Be₂⁶⁺ at a bond length of 0.6, lowest ³Σu⁺ state: a two-sided bound from Temple's inequality, with a James–Coolidge function

Electrons 1 and 2 move around two fixed nuclei on the z axis: A, of charge 4, at z = −0.3, and B, of charge 4, at z = 0.3. Electron 1's distances from them are a₁ and b₁, electron 2's are a₂ and b₂, u is the distance between the electrons, and ∇ acts on the coordinates of both. E is the lowest level that is unchanged by rotations about the axis and by reflections in planes through it, is odd in z, and is antisymmetric in 1 and 2. In atomic units, without the constant Coulomb energy between A and B,
  H = −∇²/2 + V, with V = −4/a₁ − 4/a₂ − 4/b₁ − 4/b₂ + 1/u.
The task is to bound E from both sides, without a basis set. Proved bounds are rounded outwards at each step, starting from unrounded values, and the window comes from the printed bounds.

Use the prolate spheroidal coordinates λ₁ = (a₁ + b₁)/0.6 and μ₁ = (a₁ − b₁)/0.6, let p₁ = λ₁² − μ₁², and likewise for electron 2, so that V = 1/u − 80λ₁/(3p₁) − 80λ₂/(3p₂). The state is a function of λ₁, μ₁, λ₂, μ₂ and u that is antisymmetric in 1 and 2, and odd when μ₁ and μ₂ both change sign. With Δ = ∇²,
  |∇λ₁|² = 100(λ₁² − 1)/(9p₁), |∇μ₁|² = 100(1 − μ₁²)/(9p₁), |∇u|² = 2, Δλ₁ = 200λ₁/(9p₁), Δμ₁ = −200μ₁/(9p₁), Δu = 4/u,
  ∇λ₁·∇u = (λ₁(p₁ − λ₂² − μ₂² + 100u²/9) + 2λ₂μ₁μ₂)/(2up₁),
  ∇μ₁·∇u = −(μ₁(−p₁ − λ₂² − μ₂² + 100u²/9) + 2λ₁λ₂μ₂)/(2up₁),
and likewise with 1 and 2 exchanged. The other products of gradients are 0.

Let E₁ be the next level among states of this form. On these states (H − E)(H − E₁) ≥ 0, as no level lies between. For a trial state with mean ⟨H⟩ < E₁ and variance σ² = ⟨H²⟩ − ⟨H⟩², that gives
  ⟨H⟩ − σ²/(E₁ − ⟨H⟩) ≤ E ≤ ⟨H⟩ (Temple's inequality).
E₁ may be replaced by a proved lower bound that is still above ⟨H⟩, but not by a variational estimate, which is too high. So first bound E₁ from below.

Leaving out the repulsion can only lower each level, and leaves sums of two orbital energies. The two orbitals have opposite angular momenta about the axis, and a larger angular momentum costs more. The lowest such state of this form is 1σg1σu, and every other is at least as high as 1σg2σu, 2σg1σu or 1πu1πg.

To bound the orbital energies from below, let T = (k² − ∇²)/2 for one electron, and let −U be its attraction to the nuclei. By the Birman–Schwinger principle, it has as many levels below −k²/2 as kT⁻¹U has eigenvalues above k. For one nucleus of charge Z, that operator's eigenvalues are Z/n, and its eigenfunctions are the Sturmians of shell n, which are hydrogen-like orbitals that all have the exponent k. Keep the shells n ≤ N on each nucleus, and raise its other eigenvalues to Z/(N + 1). The result is the constant 8/(N + 1) plus an operator of finite rank, whose eigenvalues come from the Sturmians' overlaps, such as (1 + kR) exp(−kR) for two 1s Sturmians a distance R apart. Solving for k, separately for each parity in x, y and z, gives these lower bounds:
  orbital | N = 1 | N = 2 | N = 3
  1σg | −19.39 | −17.01 | −16.54
  2σg | −8.01 | −6.21 | −5.72
  1σu | −16.32 | −12.62 | −11.69
  1πu | −8.01 | −6.80 | −6.64
  2σu | −8.01 | −5.26 | −4.57
  1πg | −8.01 | −4.19 | −3.75
Those for N = 3 were verified in interval arithmetic. They give −21.11 for 1σg2σu, −17.41 for 2σg1σu and −10.39 for 1πu1πg, which proves E₁ ≥ −21.11.

Now take ψ = P exp(−S), with P a polynomial and S = α(λ₁ + λ₂). Then
  Hψ = (WP + ∇S·∇P − ΔP/2) exp(−S), with W = V + ΔS/2 − |∇S|²/2.
If every term of P has a factor 1 + u/2 or u², the term P/u cancels from Hψ, which simplifies the integrals, though a triplet's exact cusp would need 1 + u/4. The variance is the mean square of Hψ/ψ − ⟨H⟩, the deviation of the local energy. The tables of regions show where that is large, but do not steer the search. Each round screens the unused terms in a fixed list of 48, with rough integrals and exponents. It shortlists the three that look best and, at random, up to three that look poorer, optimizes these more accurately, and keeps whichever gives the least σ². From round 4 on, it also keeps the runner-up, not counting near-ties, if that cuts σ² by a further 12% or so. For each state that is kept, P is optimized again after S is rounded. These rounds are only computed, and the last state is then treated rigorously.

Start with S = 1.4(λ₁ + λ₂) and P = (1 + u/2)(μ₁ − μ₂).
Then ⟨H⟩ ≈ −25.03 and σ² ≈ 29. Temple's correction is about 29/3.9 ≈ 7.4.

Round 1. Of five regions, which may overlap, these have the largest shares of the variance:
  region | probability | share of σ² | mean deviation there
  an electron within 0.1 of a nucleus | 10% | 60% | −4
  μ₁μ₂ > 0.4 | 1% | 28% | 1
  μ₁μ₂ < −0.4 | 36% | 39% | −3
With the parameters that minimize σ² for each shortlisted term:
  term | its coefficient | ⟨H⟩ | σ²
  (1 + u/2)(μ₁⁴μ₂ − μ₁μ₂⁴) | −0.37 | −25.27 | 14.0
  (1 + u/2)(λ₂μ₁ − λ₁μ₂) | −0.20 | −25.27 | 25.0
  (1 + u/2)(λ₂μ₁²μ₂ − λ₁μ₁μ₂²) | −0.38 | −25.41 | 10.9
  u²(λ₁λ₂μ₁ − λ₁λ₂μ₂) | 0.061 | −25.01 | 27.9
One more, within 2% of the best, is left out of the table.
Keep (1 + u/2)(λ₂μ₁²μ₂ − λ₁μ₁μ₂²). Rounded, S = 1.4(λ₁ + λ₂) and P = (1 + u/2)(μ₁ − μ₂ − 0.4(λ₂μ₁²μ₂ − λ₁μ₁μ₂²)).
Then ⟨H⟩ ≈ −25.39 and σ² ≈ 11. Temple's correction is about 11/4.3 ≈ 2.6.

Round 2. Of five regions, which may overlap, these have the largest shares of the variance:
  region | probability | share of σ² | mean deviation there
  an electron within 0.1 of a nucleus | 11% | 27% | −1
  an electron over 0.5 from both nuclei | 32% | 34% | 0.8
  μ₁μ₂ < −0.4 | 49% | 25% | 0.2
With the parameters that minimize σ² for each shortlisted term:
  term | its coefficient | ⟨H⟩ | σ²
  u²(λ₁λ₂μ₁ − λ₁λ₂μ₂) | no gain (meaning under about 1%)
  (1 + u/2)(λ₁μ₁ − λ₂μ₂) | 0.66 | −25.65 | 5.86
  (1 + u/2)(λ₁²μ₁³ − λ₂²μ₂³) | 0.17 | −25.64 | 4.26
  (1 + u/2)(λ₁²μ₁ − λ₂²μ₂) | 0.20 | −25.69 | 5.07
Keep (1 + u/2)(λ₁²μ₁³ − λ₂²μ₂³). Rounded, S = 1.53(λ₁ + λ₂) and P = (1 + u/2)(μ₁ − μ₂ − 0.5(λ₂μ₁²μ₂ − λ₁μ₁μ₂²) + 0.2(λ₁²μ₁³ − λ₂²μ₂³)).
Then ⟨H⟩ ≈ −25.61 and σ² ≈ 4.4. Temple's correction is about 4.4/4.5 ≈ 0.98.

Round 3. Of five regions, which may overlap, these have the largest shares of the variance:
  region | probability | share of σ² | mean deviation there
  an electron within 0.1 of a nucleus | 11% | 24% | 0.3
  an electron over 0.5 from both nuclei | 32% | 40% | 0.4
  μ₁μ₂ < −0.4 | 49% | 25% | 0.5
With the parameters that minimize σ² for each shortlisted term:
  term | its coefficient | ⟨H⟩ | σ²
  (1 + u/2)(μ₁²μ₂ − μ₁μ₂²) | −0.17 | −25.63 | 4.13
  u³(μ₁ − μ₂) | −0.18 | −25.65 | 4.11
  (1 + u/2)(λ₁μ₁ − λ₂μ₂) | 0.45 | −25.73 | 2.23
  (1 + u/2)(λ₁²λ₂μ₁ − λ₁λ₂²μ₂) | 0.16 | −25.72 | 2.48
One more, within 2% of the best, is left out of the table.
Keep (1 + u/2)(λ₁μ₁ − λ₂μ₂). Rounded, S = 1.63(λ₁ + λ₂) and P = (1 + u/2)(μ₁ − μ₂ − 0.7(λ₂μ₁²μ₂ − λ₁μ₁μ₂²) + 0.2(λ₁²μ₁³ − λ₂²μ₂³) + 0.4(λ₁μ₁ − λ₂μ₂)).
Then ⟨H⟩ ≈ −25.72 and σ² ≈ 2.3. Temple's correction is about 2.3/4.6 ≈ 0.50.

Round 4. Of five regions, which may overlap, these have the largest shares of the variance:
  region | probability | share of σ² | mean deviation there
  an electron within 0.1 of a nucleus | 11% | 34% | within ±0.05
  an electron over 0.5 from both nuclei | 28% | 31% | −0.3
  μ₁μ₂ < −0.4 | 47% | 32% | 0.2
With the parameters that minimize σ² for each shortlisted term:
  term | its coefficient | ⟨H⟩ | σ²
  (1 + u/2)(μ₁³μ₂² − μ₁²μ₂³) | 0.34 | −25.741 | 1.32
  (1 + u/2)(μ₁³ − μ₂³) | 0.36 | −25.746 | 1.38
  u²(λ₁λ₂μ₁ − λ₁λ₂μ₂) | no gain
One more, within 2% of the best, is left out of the table.
The table's best two together give σ² ≈ 0.952.
Keep (1 + u/2)(μ₁³μ₂² − μ₁²μ₂³) and (1 + u/2)(μ₁³ − μ₂³). Rounded, S = 1.6(λ₁ + λ₂) and P = (1 + u/2)(μ₁ − μ₂ − 0.9(λ₂μ₁²μ₂ − λ₁μ₁μ₂²) + 0.1(λ₁²μ₁³ − λ₂²μ₂³) + λ₁μ₁ − λ₂μ₂ + 0.3(μ₁³μ₂² − μ₁²μ₂³) + 0.24(μ₁³ − μ₂³)).
Then ⟨H⟩ ≈ −25.750 and σ² ≈ 0.98. Temple's correction is about 0.98/4.6 ≈ 0.21.

Round 5. Of five regions, which may overlap, these have the largest shares of the variance:
  region | probability | share of σ² | mean deviation there
  an electron within 0.1 of a nucleus | 11% | 28% | −0.3
  an electron over 0.5 from both nuclei | 29% | 29% | −0.1
  μ₁μ₂ < −0.4 | 47% | 26% | 0.2
With the parameters that minimize σ² for each shortlisted term:
  term | its coefficient | ⟨H⟩ | σ²
  (1 + u/2)(μ₁²μ₂ − μ₁μ₂²) | −0.29 | −25.748 | 0.886
  (1 + u/2)(λ₂μ₁⁴μ₂ − λ₁μ₁μ₂⁴) | −0.13 | −25.752 | 0.694
  u²(μ₁ − μ₂) | −0.65 | −25.762 | 0.692
  (1 + u/2)(λ₁μ₁²μ₂ − λ₂μ₁μ₂²) | no gain
  (1 + u/2)(μ₁⁴μ₂ − μ₁μ₂⁴) | −0.23 | −25.752 | 0.635
The table's best two together give σ² ≈ 0.306.
Keep (1 + u/2)(μ₁⁴μ₂ − μ₁μ₂⁴) and u²(μ₁ − μ₂). Rounded, S = 1.55(λ₁ + λ₂) and P = (1 + u/2)(μ₁ − μ₂ − 0.76(λ₂μ₁²μ₂ − λ₁μ₁μ₂²) + 0.07(λ₁²μ₁³ − λ₂²μ₂³) + 0.9(λ₁μ₁ − λ₂μ₂) + 0.2(μ₁³μ₂² − μ₁²μ₂³) + 0.28(μ₁³ − μ₂³) − 0.23(μ₁⁴μ₂ − μ₁μ₂⁴)) − 0.7u²(μ₁ − μ₂).
Then ⟨H⟩ ≈ −25.766 and σ² ≈ 0.32. Temple's correction is about 0.32/4.7 ≈ 0.068.

Round 6. With the parameters that minimize σ² for each shortlisted term:
  term | its coefficient | ⟨H⟩ | σ²
  (1 + u/2)(λ₁μ₁³ − λ₂μ₂³) | −0.15 | −25.768 | 0.294
  u²(λ₂μ₁²μ₂ − λ₁μ₁μ₂²) | 0.19 | −25.769 | 0.227
  u³(μ₁²μ₂ − μ₁μ₂²) | 0.28 | −25.768 | 0.252
  (1 + u/2)(μ₁²μ₂ − μ₁μ₂²) | −0.34 | −25.768 | 0.218
  (1 + u/2)(λ₂²μ₁³ − λ₁²μ₂³) | −0.0052 | −25.767 | 0.301
Keep (1 + u/2)(μ₁²μ₂ − μ₁μ₂²). Rounded, S = 1.53(λ₁ + λ₂) and P = (1 + u/2)(μ₁ − μ₂ − 0.66(λ₂μ₁²μ₂ − λ₁μ₁μ₂²) + 0.06(λ₁²μ₁³ − λ₂²μ₂³) + 0.96(λ₁μ₁ − λ₂μ₂) + 0.2(μ₁³μ₂² − μ₁²μ₂³) + 0.33(μ₁³ − μ₂³) − 0.2(μ₁⁴μ₂ − μ₁μ₂⁴) − 0.35(μ₁²μ₂ − μ₁μ₂²)) − 0.9u²(μ₁ − μ₂).
Then ⟨H⟩ ≈ −25.767 and σ² ≈ 0.22. Temple's correction is about 0.22/4.7 ≈ 0.047.

Round 7. Of five regions, which may overlap, these have the largest shares of the variance:
  region | probability | share of σ² | mean deviation there
  u < 0.3 | 1% | 21% | −0.9
  an electron over 0.5 from both nuclei | 29% | 49% | −0.1
  μ₁μ₂ > 0.4 | 1% | 41% | −1.2
With the parameters that minimize σ² for each shortlisted term:
  term | its coefficient | ⟨H⟩ | σ²
  (1 + u/2)(λ₂μ₁³ − λ₁μ₂³) | −0.022 | −25.768 | 0.213
  u²(λ₂μ₁²μ₂ − λ₁μ₁μ₂²) | 0.12 | −25.769 | 0.197
Two more, within 2% of the best, are left out of the table.
Keep u²(λ₂μ₁²μ₂ − λ₁μ₁μ₂²). Rounded, S = 1.53(λ₁ + λ₂) and P = (1 + u/2)(μ₁ − μ₂ − 0.73(λ₂μ₁²μ₂ − λ₁μ₁μ₂²) + 0.06(λ₁²μ₁³ − λ₂²μ₂³) + 0.93(λ₁μ₁ − λ₂μ₂) + 0.2(μ₁³μ₂² − μ₁²μ₂³) + 0.32(μ₁³ − μ₂³) − 0.2(μ₁⁴μ₂ − μ₁μ₂⁴) − 0.23(μ₁²μ₂ − μ₁μ₂²)) − 0.82u²(μ₁ − μ₂) + 0.1u²(λ₂μ₁²μ₂ − λ₁μ₁μ₂²).
Then ⟨H⟩ ≈ −25.768 and σ² ≈ 0.20. Temple's correction is about 0.20/4.7 ≈ 0.043.

Round 8. With the parameters that minimize σ² for each shortlisted term:
  term | its coefficient | ⟨H⟩ | σ²
  u²(λ₂μ₁ − λ₁μ₂) | 0.10 | −25.768 | 0.184
  (1 + u/2)(λ₂²μ₁²μ₂ − λ₁²μ₁μ₂²) | −0.076 | −25.770 | 0.178
  u³(μ₁ − μ₂) | 0.21 | −25.769 | 0.185
  u²(λ₁μ₁ − λ₂μ₂) | −0.050 | −25.768 | 0.194
Keep (1 + u/2)(λ₂²μ₁²μ₂ − λ₁²μ₁μ₂²). Rounded, S = 1.52(λ₁ + λ₂) and P = (1 + u/2)(μ₁ − μ₂ − 0.5(λ₂μ₁²μ₂ − λ₁μ₁μ₂²) + 0.06(λ₁²μ₁³ − λ₂²μ₂³) + 0.9(λ₁μ₁ − λ₂μ₂) + 0.25(μ₁³μ₂² − μ₁²μ₂³) + 0.3(μ₁³ − μ₂³) − 0.2(μ₁⁴μ₂ − μ₁μ₂⁴) − 0.37(μ₁²μ₂ − μ₁μ₂²) − 0.076(λ₂²μ₁²μ₂ − λ₁²μ₁μ₂²)) − 0.8u²(μ₁ − μ₂) + 0.19u²(λ₂μ₁²μ₂ − λ₁μ₁μ₂²).
Then ⟨H⟩ ≈ −25.770 and σ² ≈ 0.18. Temple's correction is about 0.18/4.7 ≈ 0.038.

Round 9. Of five regions, which may overlap, these have the largest shares of the variance:
  region | probability | share of σ² | mean deviation there
  u < 0.3 | 1% | 24% | −1.0
  an electron over 0.5 from both nuclei | 29% | 43% | within ±0.05
  μ₁μ₂ > 0.4 | 2% | 29% | −0.8
With the parameters that minimize σ² for each shortlisted term:
  term | its coefficient | ⟨H⟩ | σ²
  (1 + u/2)(λ₁λ₂μ₁³ − λ₁λ₂μ₂³) | −0.015 | −25.771 | 0.175
  (1 + u/2)(λ₁μ₁³μ₂² − λ₂μ₁²μ₂³) | 0.17 | −25.771 | 0.160
  u³(μ₁²μ₂ − μ₁μ₂²) | −0.70 | −25.771 | 0.149
  u³(μ₁ − μ₂) | 0.25 | −25.771 | 0.161
Keep u³(μ₁²μ₂ − μ₁μ₂²). Rounded, S = 1.52(λ₁ + λ₂) and P = (1 + u/2)(μ₁ − μ₂ − 0.47(λ₂μ₁²μ₂ − λ₁μ₁μ₂²) + 0.06(λ₁²μ₁³ − λ₂²μ₂³) + 0.96(λ₁μ₁ − λ₂μ₂) + 0.2(μ₁³μ₂² − μ₁²μ₂³) + 0.34(μ₁³ − μ₂³) − 0.2(μ₁⁴μ₂ − μ₁μ₂⁴) − 0.45(μ₁²μ₂ − μ₁μ₂²) − 0.12(λ₂²μ₁²μ₂ − λ₁²μ₁μ₂²)) − 0.9u²(μ₁ − μ₂) + 0.6u²(λ₂μ₁²μ₂ − λ₁μ₁μ₂²) − 0.7u³(μ₁²μ₂ − μ₁μ₂²).
Then ⟨H⟩ ≈ −25.771 and σ² ≈ 0.15. Temple's correction is about 0.15/4.7 ≈ 0.032.

Round 10. With the parameters that minimize σ² for each shortlisted term:
  term | its coefficient | ⟨H⟩ | σ²
  u³(μ₁ − μ₂) | 0.19 | −25.771 | 0.139
  u²(λ₂μ₁³ − λ₁μ₂³) | no gain
  (1 + u/2)(λ₁λ₂²μ₁ − λ₁²λ₂μ₂) | −0.0074 | −25.772 | 0.142
  u²(λ₂²μ₁ − λ₁²μ₂) | no gain
One more, within 2% of the best, is left out of the table.
The table's best two together give σ² ≈ 0.117.
Keep u³(μ₁ − μ₂) and (1 + u/2)(λ₁λ₂²μ₁ − λ₁²λ₂μ₂). Rounded, S = 1.5(λ₁ + λ₂) and P = (1 + u/2)(μ₁ − μ₂ − 0.45(λ₂μ₁²μ₂ − λ₁μ₁μ₂²) + 0.05(λ₁²μ₁³ − λ₂²μ₂³) + 0.92(λ₁μ₁ − λ₂μ₂) + 0.23(μ₁³μ₂² − μ₁²μ₂³) + 0.33(μ₁³ − μ₂³) − 0.19(μ₁⁴μ₂ − μ₁μ₂⁴) − 0.45(μ₁²μ₂ − μ₁μ₂²) − 0.11(λ₂²μ₁²μ₂ − λ₁²μ₁μ₂²) − 0.0157(λ₁λ₂²μ₁ − λ₁²λ₂μ₂)) − 1.2u²(μ₁ − μ₂) + 0.54u²(λ₂μ₁²μ₂ − λ₁μ₁μ₂²) − 0.44u³(μ₁²μ₂ − μ₁μ₂²) + 0.34u³(μ₁ − μ₂).
Then ⟨H⟩ ≈ −25.773 and σ² ≈ 0.12. Temple's correction is about 0.12/4.7 ≈ 0.026.

Round 11. Of five regions, which may overlap, these have the largest shares of the variance:
  region | probability | share of σ² | mean deviation there
  an electron within 0.1 of a nucleus | 11% | 25% | within ±0.05
  an electron over 0.5 from both nuclei | 29% | 42% | within ±0.005
  μ₁μ₂ > 0.4 | 2% | 24% | −0.3
With the parameters that minimize σ² for each shortlisted term:
  term | its coefficient | ⟨H⟩ | σ²
  u²(λ₁μ₁³ − λ₂μ₂³) | −0.11 | −25.773 | 0.102
  (1 + u/2)(λ₁μ₁³μ₂² − λ₂μ₁²μ₂³) | 0.14 | −25.773 | 0.105
  (1 + u/2)(λ₁μ₁²μ₂ − λ₂μ₁μ₂²) | no gain
One more, within 2% of the best, is left out of the table.
Keep u²(λ₁μ₁³ − λ₂μ₂³). Rounded, S = 1.5(λ₁ + λ₂) and P = (1 + u/2)(μ₁ − μ₂ − 0.48(λ₂μ₁²μ₂ − λ₁μ₁μ₂²) + 0.069(λ₁²μ₁³ − λ₂²μ₂³) + 0.9(λ₁μ₁ − λ₂μ₂) + 0.21(μ₁³μ₂² − μ₁²μ₂³) + 0.33(μ₁³ − μ₂³) − 0.2(μ₁⁴μ₂ − μ₁μ₂⁴) − 0.42(μ₁²μ₂ − μ₁μ₂²) − 0.09(λ₂²μ₁²μ₂ − λ₁²μ₁μ₂²) − 0.0155(λ₁λ₂²μ₁ − λ₁²λ₂μ₂)) − 1.1u²(μ₁ − μ₂) + 0.495u²(λ₂μ₁²μ₂ − λ₁μ₁μ₂²) − 0.45u³(μ₁²μ₂ − μ₁μ₂²) + 0.38u³(μ₁ − μ₂) − 0.103u²(λ₁μ₁³ − λ₂μ₂³).
Then ⟨H⟩ ≈ −25.773 and σ² ≈ 0.11. Temple's correction is about 0.11/4.7 ≈ 0.023.

Round 12. With the parameters that minimize σ² for each shortlisted term:
  term | its coefficient | ⟨H⟩ | σ²
  (1 + u/2)(λ₁μ₁³μ₂² − λ₂μ₁²μ₂³) | 0.13 | −25.773 | 0.0911
  u²(μ₁⁴μ₂ − μ₁μ₂⁴) | −0.19 | −25.773 | 0.0916
  (1 + u/2)(λ₂μ₁⁴μ₂ − λ₁μ₁μ₂⁴) | −0.085 | −25.773 | 0.0834
  (1 + u/2)(λ₁λ₂μ₁ − λ₁λ₂μ₂) | 0.059 | −25.773 | 0.0977
The table's best two together give σ² ≈ 0.0714.
Keep (1 + u/2)(λ₂μ₁⁴μ₂ − λ₁μ₁μ₂⁴) and (1 + u/2)(λ₁μ₁³μ₂² − λ₂μ₁²μ₂³). Rounded, S = 1.49(λ₁ + λ₂) and P = (1 + u/2)(μ₁ − μ₂ − 0.31(λ₂μ₁²μ₂ − λ₁μ₁μ₂²) + 0.07(λ₁²μ₁³ − λ₂²μ₂³) + 0.9(λ₁μ₁ − λ₂μ₂) + 0.07(μ₁³μ₂² − μ₁²μ₂³) + 0.34(μ₁³ − μ₂³) − 0.07(μ₁⁴μ₂ − μ₁μ₂⁴) − 0.67(μ₁²μ₂ − μ₁μ₂²) − 0.08(λ₂²μ₁²μ₂ − λ₁²μ₁μ₂²) − 0.02(λ₁λ₂²μ₁ − λ₁²λ₂μ₂) − 0.09(λ₂μ₁⁴μ₂ − λ₁μ₁μ₂⁴) + 0.14(λ₁μ₁³μ₂² − λ₂μ₁²μ₂³)) − 1.2u²(μ₁ − μ₂) + 0.4u²(λ₂μ₁²μ₂ − λ₁μ₁μ₂²) − 0.22u³(μ₁²μ₂ − μ₁μ₂²) + 0.5u³(μ₁ − μ₂) − 0.13u²(λ₁μ₁³ − λ₂μ₂³).
Then ⟨H⟩ ≈ −25.773 and σ² ≈ 0.073. Temple's correction is about 0.073/4.7 ≈ 0.016.
One more round still finds a gain, but only 12 rounds were planned, so stop here.

For the last state kept, Neumann's expansion of 1/u reduces the integrals to one dimension, where they were enclosed in interval arithmetic. One term of (Hψ)² has a factor 1/u², which that expansion can't treat. It is the square of a vector's component along the line between the electrons, and where they are close it was bounded by the whole vector's square, which adds a little to the variance. The result is ⟨H⟩ ≈ −25.77343 and σ² ≤ 0.0804. Temple's correction is at most 0.0804/4.66 ≤ 0.0173, which proves −25.7908 ≤ E ≤ −25.7734, a window of 0.017.